The transverse-field Ising model on a sawtooth chain of 7 triangles, at Γ = 0.5

With Pauli matrices on 15 sites, H = C − Γ Σ Xᵢ and C = Σ J ZᵢZⱼ over 21 bonds:
J = 1 on the path 1–2–…–15, 1–3, 3–5, 5–7, 7–9, 9–11, 11–13, 13–15
Bound the lowest energy E₀.

Bounds are rounded outwards (lower ones down, upper ones up), and the values g(b) are rounded down before they are summed. Errors come from the printed bounds.

C is least, −7, in 4374 configurations, such as {1,5,9,13} down, which frustrates 2–3, 3–4, 6–7, 7–8, 10–11, 11–12, 14–15. So −7 − 15×0.5 = −14.5 ≤ E₀ ≤ −7.5, the energy with every X = 1. Give each site half of its bonds' energy, of size at most ½Σ|J|. Xᵢ anticommutes with that, so E₀ ≥ −9×√(0.5² + 1²) − 6×√(0.5² + 2²) ≥ −22.432. That ignores frustration. Sharing out only 0.1C, and bounding the rest by C's minimum, E₀ ≥ −0.9×7 − 9×√(0.5² + 0.1²) − 6×√(0.5² + 0.2²) ≥ −14.121.

No off-diagonal element is positive, so E₀ ≥ min Hψ/ψ over configurations, for any ψ > 0 (Barta). Take ψ = r^(C/2) with r = 0.61. If flipping site i raises C by 2bᵢ, then Hψ/ψ = Σ g(bᵢ) with g(b) = −b/2 − 0.5×0.61ᵇ, which is at least −2.07 at b = 4, −1.187 at 2, −0.5 at 0, −0.344 at −2, −1.612 at −4. The worst configuration at each value of C:
C | configurations | down spins of the worst | Hψ/ψ
−7 | 4374 | {1,5,9,13} | 3g(4) + g(2) + 11g(0) ≥ −12.897
−3 | 10,206 | {3,7,11} | 3g(4) + 9g(0) + 3g(−2) ≥ −11.742
1 | 10,206 | {1,5,9} | 2g(4) + g(2) + 7g(0) + 4g(−2) + g(−4) ≥ −11.815
5 | 5670 | {3,7} | 2g(4) + 6g(0) + 5g(−2) + 2g(−4) ≥ −12.084
9 | 1890 | {1,5} | g(4) + g(2) + 4g(0) + 6g(−2) + 3g(−4) ≥ −12.157
13 | 378 | {3} | g(4) + 3g(0) + 7g(−2) + 4g(−4) ≥ −12.426
17 | 42 | {1} | g(2) + g(0) + 8g(−2) + 5g(−4) ≥ −12.499
21 | 2 | {} | 9g(−2) + 6g(−4) ≥ −12.768
So Barta's bound is E₀ ≥ −12.897.

The eigenvector certifies −12.14721 ≤ E₀ ≤ −12.14720. It has mean X ≈ 0.77, and weight ≈ 0.86 on the 4374 minima of C. Optimized Barta and Rayleigh bounds, with sizes counted after symmetry, and errors from that upper end relative to the 4.6472 that it gains below −7.5:
  log ψ ∝ C (1 parameter): −12.893 (16%) and −12.105 (0.91%)
  a weight per bond (10 parameters, 0.1 s): −12.709 (12%) and −12.110 (0.80%)
  + ZᵢZⱼ at distance 2 (20 parameters, 0.5 s): −12.361 (4.6%) and −12.1402 (0.15%)
  + all ZᵢZⱼ (43 parameters, 0.5 s): −12.333 (4.0%) and −12.1421 (0.11%)
  + any function of each bᵢ (49 parameters, 1 s): −12.202 (1.2%) and −12.1465 (0.015%)
Minimizing ⟨H⟩ subject only to ⟨O†O⟩ ≥ 0 needs no enumeration. It gives −13.196 (23%; 136 moments) with O spanned by 1 and single Paulis, −12.833 (15%; 314 moments) with bond ZZ too and −12.1563 (0.20%; 2088 moments, 4 s) with all bond strings.

The two simple lower bounds at other fields, each retuned, with wC shared out among the sites and the rest bounded by C's minimum:
Γ | w | anticommutation ≥ | r | Barta ≥ | E₀ ≤
0.25 | 0.05 | −10.57 | 0.51 | −9.87 | −9.40
1 | 0.25 | −21.24 | 0.717 | −19.31 | −18.33
3 | 0.7 | −49.69 | 0.865 | −47.29 | −46.49
10 | 1 | −151.64 | 0.953 | −150.84 | −150.49